Building a superpotential for a Coulomb centre inside an attractive shell, one function at a time

In the continuum in three dimensions, H = −½∇² + V(r) in atomic units, with V(r) = −1/r − 0.3e^(−(r − 6)²). Bound the lowest level E with ℓ = 3 and with ℓ = 6 by factorizing H. Errors are relative to the binding energy.

Bounds are rounded outwards (lower ones down, upper ones up). Errors come from the printed numbers, unless stated otherwise.

For ℓ = 3 and any φ(r), let A = d/dr − 4/r + φ. On reduced radial functions H = ½A†A + L, where L = V + ½(φ′ + 8φ/r − φ²), so E ≥ inf L (Barta), as A†A ≥ 0. If the solution of Au = 0 has a finite norm and energy, it gives the upper bound ⟨L⟩. Maximizing inf L is a convex problem. Of 27 candidate terms, each step adds the one that does best and is successfully rounded and proved in interval arithmetic, with near ties going to the shorter formula. A few of the others, picked by rank, are compared with it, using unrounded and uncertified optima. The tables give each step's bounds, L at a few radii, and the time to round and prove the lower bound. Errors are measured from the middle of the node count's interval.

1. Alone, a constant leaves an error of 247%. Using 1/(20 + r) instead would make it 1.1 times as large, and using e^(−0.05r) instead would make it 1.1 times as large. With φ = 0.7, L = 1.8/r − 0.245 − 0.3e^(−(r − 6)²) ≥ −0.248, tightest at r ≈ 6.1 and ∞. Here u = r⁴ exp(−0.7r).
2. Adding r e^(−0.0025r²) removes 13% of the error. That gain would be 66% as large with r e^(−0.5r), 32% with e^(−0.2r) and under 1% with 1/r. With φ = 0.3 + 0.06r e^(−0.0025r²), L = 0.2/r − 0.045 + 0.27e^(−0.0025r²) − 0.018r e^(−0.0025r²) − 0.00015r²e^(−0.0025r²) − 0.0018r²e^(−0.005r²) − 0.3e^(−(r − 6)²) ≥ −0.225, tightest at r ≈ 6.1. Here u = r⁴ exp(12e^(−0.0025r²) − 0.3r).

A validated node count gives −0.07150 < E < −0.07149.
step | lower | error | upper | error | L(3) | L(5.4) | L(6.8) | L(9.2) | L(20) | time
1 | −0.248 | 247% | −0.0275 | 62% | 0.355 | −0.121 | −0.138 | −0.049 | −0.155 | 6 ms
2 | −0.225 | 215% | −0.0537 | 25% | 0.216 | −0.106 | −0.115 | −0.049 | −0.188 | 20 ms

For ℓ = 6, L = V + ½(φ′ + 14φ/r − φ²).

1. Alone, 1/(10 + r) leaves an error of 14%. Using 1/r instead would make it 1.2 times as large, and using 1/√r instead would make it 1.6 times as large. With φ = 8.6/(10 + r), L = −1/r − 0.3e^(−(r − 6)²) + 60.2/(r(10 + r)) − 41.28/(10 + r)² ≥ −0.0116, tightest at r ≈ 44. Here u = r⁷ (10 + r)^(−8.6).
2. Adding r e^(−0.05r) removes 49% of the error. That gain would be 120% as large with r/(100 + r²) (but the attempt to certify it failed). With φ = 19/(10 + r) − 0.04r e^(−0.05r), L = −1/r − 0.3e^(−0.05r) + 0.001r e^(−0.05r) − 0.0008r²e^(−0.1r) − 0.3e^(−(r − 6)²) + 133/(r(10 + r)) + 0.76r e^(−0.05r)/(10 + r) − 190/(10 + r)² ≥ −0.01092, tightest at r ≈ 37 and 85. Here u = r⁷ (10 + r)⁻¹⁹ exp(−16e^(−0.05r) − 0.8r e^(−0.05r)).
3. Adding r e^(−0.0025r²) removes 89% of the error. That gain would be 94% as large with r e^(−0.1r). With φ = 17.5/(10 + r) − 0.0356r e^(−0.05r) − 0.0157r e^(−0.0025r²), φ′ = −17.5/(10 + r)² + 0.00178(r − 20)e^(−0.05r) + 0.0000785(r² − 200)e^(−0.0025r²) and L ≥ −0.010282, tightest at r ≈ 47 and 77.

A validated node count gives −0.0102041 < E < −0.0102040.
step | lower | error | upper | error | L(20) | L(39) | L(51) | L(66) | L(90) | time
1 | −0.0116 | 14% | −0.0074 | 27% | 0.0045 | −0.0113 | −0.0114 | −0.0103 | −0.0086 | 10 ms
2 | −0.01092 | 7.0% | 0.0088 | 186% | 0.00063 | −0.01088 | −0.01043 | −0.01056 | −0.01087 | 30 ms
3 | −0.010282 | 0.76% | −0.010162 | 0.41% | −0.00597 | −0.010177 | −0.010267 | −0.010233 | −0.010168 | 60 ms

At step 3 the dual optimum (uncertified), the lowest-energy distribution that these terms can't rule out, puts probabilities 0.080, 0.703 and 0.217 at r ≈ 27.9, 46.5 and 78.5. Its ⟨r⟩ ≈ 52.0 and ⟨V⟩ ≈ −0.0207 compare with the true 52.5 and −0.0204.

These factorizations alone put the excitation energy between 0.04 and 0.22.